Weighted Anderson clusters for the spin-1 Heisenberg chain of linked triangles with biquadratic exchange

Each cell n ∈ ℤ has spins aₙ, bₙ and cₙ of length 1 (ħ = 1), and

H = Σₙ [aₙ·bₙ + bₙ·cₙ + aₙ·cₙ + 0.5 cₙ·aₙ₊₁ + 0.2 [(aₙ·bₙ)² + (bₙ·cₙ)² + (aₙ·cₙ)²] + 0.1 (cₙ·aₙ₊₁)²].

Bound the ground-state energy per cell, e, by sharing each coupling among its copies in a finite cluster, equally and then optimally.

Gaps come from the printed, rounded bounds.

If the translates of K add up to H, then e is at least K's lowest level. All bounds are verified and rounded outwards. On the consecutive sites a₁, b₁, c₁, a₂ (written a₁…a₂), equal shares give

K = a₁·b₁ + b₁·c₁ + a₁·c₁ + (1/2) c₁·a₂ + (1/5) [(a₁·b₁)² + (b₁·c₁)² + (a₁·c₁)²] + (1/10) (c₁·a₂)².

The sectors of K begin at −1.4 for total spin 0 (3 multiplets), −2.4584 for 1 (6), −1.056 for 2 (6), 0.786 for 3 (3) and 4.2 for 4 (1). The lowest is a root of 125λ³ + 400λ² + 210λ − 44. So e ≥ −2.459.

On a₁…b₂, equal shares give

K = (1/2) (a₁·b₁ + a₂·b₂ + c₁·a₂) + b₁·c₁ + a₁·c₁ + (1/10) [(a₁·b₁)² + (a₂·b₂)² + (c₁·a₂)²] + (1/5) [(b₁·c₁)² + (a₁·c₁)²].

The lowest sectors of K begin at −2.637 for total spin 0 (6 multiplets), −2.441 for 1 (15), −1.939 for 2 (15) and −1.064 for 3 (10). The lowest is a root of 500λ³ + 1200λ² − 825λ − 1352. So e ≥ −2.637.

The lowest multiplet has ⟨a₁·b₁⟩ = −1.00 and ⟨a₂·b₂⟩ = −1.90; ⟨(a₁·b₁)²⟩ = 1.00 and ⟨(a₂·b₂)²⟩ = 3.71. To first order, moving part of a positive coupling to a copy with a higher mean raises the level, though the joint optimum need not follow this for every copy. Optimizing and rounding gives

K = 0.3 a₁·b₁ + 0.7 a₂·b₂ + b₁·c₁ + a₁·c₁ + 0.5 c₁·a₂ − 0.4 (a₁·b₁)² + 0.6 (a₂·b₂)² + 0.2 (b₁·c₁)² + 0.2 (a₁·c₁)² + 0.1 (c₁·a₂)².

The lowest sectors of K begin at −2.346 for total spin 0, −2.396 for 1, −2.342 for 2 and −1.148 for 3. So e ≥ −2.396. This cluster's −2.395 in the table below uses the shares before rounding.

Matrix-product states of bond dimension χ give e ≤ −1.846 (χ = 2), −2.3668 (χ = 4), −2.3673 (χ = 8) and −2.3675 (χ = 16 to 48). For 8 of the 15 clusters tried, picked by their results, the table has the lower bound with equal shares, that level's total spin, and the bound with optimized shares. A gap is the distance to −2.3675 as a fraction of that bound's depth below the infinite-temperature energy of 14/15.

cluster | spins | states | equal shares | total spin | gap | optimized | gap | time
a₁…a₂ | 4 | 81 | −2.459 | 1 | 2.8% | −2.459 | 2.8% | 0.02 s
a₁…b₂ | 5 | 243 | −2.637 | 0 | 8.2% | −2.395 | 0.83% | 0.04 s
b₁…a₃ | 6 | 729 | −2.601 | 1 | 7.1% | −2.393 | 0.77% | 0.1 s
a₁…a₃ | 7 | 2187 | −2.416 | 1 | 1.5% | −2.3736 | 0.18% | 0.2 s
b₁…b₃ | 7 | 2187 | −2.801 | 0 | 13% | −2.383 | 0.47% | 0.3 s
c₁…c₃ | 7 | 2187 | −2.416 | 1 | 1.5% | −2.3736 | 0.18% | 0.3 s
a₁…b₃ | 8 | 6561 | −2.540 | 0 | 5.2% | −2.3717 | 0.13% | 1 s
b₁…a₄ | 9 | 19683 | −2.521 | 1 | 4.7% | −2.3708 | 0.10% | 5 s

So −2.3708 ≤ e ≤ −2.3675. The lower bound comes from the row b₁…a₄, by a separate certificate that is not printed. Optimized, a₁…b₂ already beats the −2.416 of seven spins with equal shares. On a₁…a₃ optimizing gains 0.0424. With the rest kept equal, reweighting aₙ·bₙ, bₙ·cₙ and aₙ·cₙ alone recovers 83% of the unrounded gain; cₙ·aₙ₊₁ alone, 33%; (aₙ·bₙ)², (bₙ·cₙ)² and (aₙ·cₙ)² alone, 74%; (cₙ·aₙ₊₁)² alone, 13% (separate gains need not add up).

On b₁…a₄, the rounded shares below, listed from left to right, prove e ≥ −2.3738. This cluster's −2.3708 in the table above uses the shares before rounding. At the optimum, some state of the lowest level gives all copies of a term one mean. The means are uncertified.

term | copies' means at equal shares | new shares | common mean at the optimum | trial state
aₙ·bₙ | −0.98, −1.00 | 0.47, 0.53 | −0.984 | −0.982
bₙ·cₙ | −1.95, −0.98, −0.87 | 0, 0.55, 0.45 | −0.984 | −0.982
aₙ·cₙ | −0.97, −1.00 | 0.51, 0.49 | −0.954 | −0.962
cₙ·aₙ₊₁ | −0.50, −0.35, −0.74 | 0.12, 0.27, 0.11 | −0.474 | −0.452
(aₙ·bₙ)² | 1.05, 1.05 | 0.06, 0.14 | 1.040 | 1.037
(bₙ·cₙ)² | 3.86, 1.02, 1.06 | 0, 0.14, 0.06 | 1.040 | 1.037
(aₙ·cₙ)² | 1.07, 1.16 | 0.1, 0.1 | 1.075 | 1.071
(cₙ·aₙ₊₁)² | 1.59, 1.50, 1.74 | 0.02, 0.06, 0.02 | 1.576 | 1.563

Periodic rings have the uncertified energies per cell −2.3921 for 2 cells (below [−2.3708, −2.3675]) and −2.3705 for 3 (inside).

With coupling J on (cₙ·aₙ₊₁)², the cluster a₁…b₂ has these rounded best shares. The upper bounds use χ ≤ 16.

J | equal-share bound | shares of aₙ·bₙ | (aₙ·bₙ)² | e ≥ | e ≤
0.05 | −2.726 | 0.3, 0.7 | −0.4, 0.6 | −2.478 | −2.446
0.15 | −2.552 | 0.3, 0.7 | −0.4, 0.6 | −2.316 | −2.290
0.2 | −2.470 | 0.3, 0.7 | −0.4, 0.6 | −2.247 | −2.214
0.3 | −2.313 | 0.25, 0.75 | −0.25, 0.45 | −2.096 | −2.067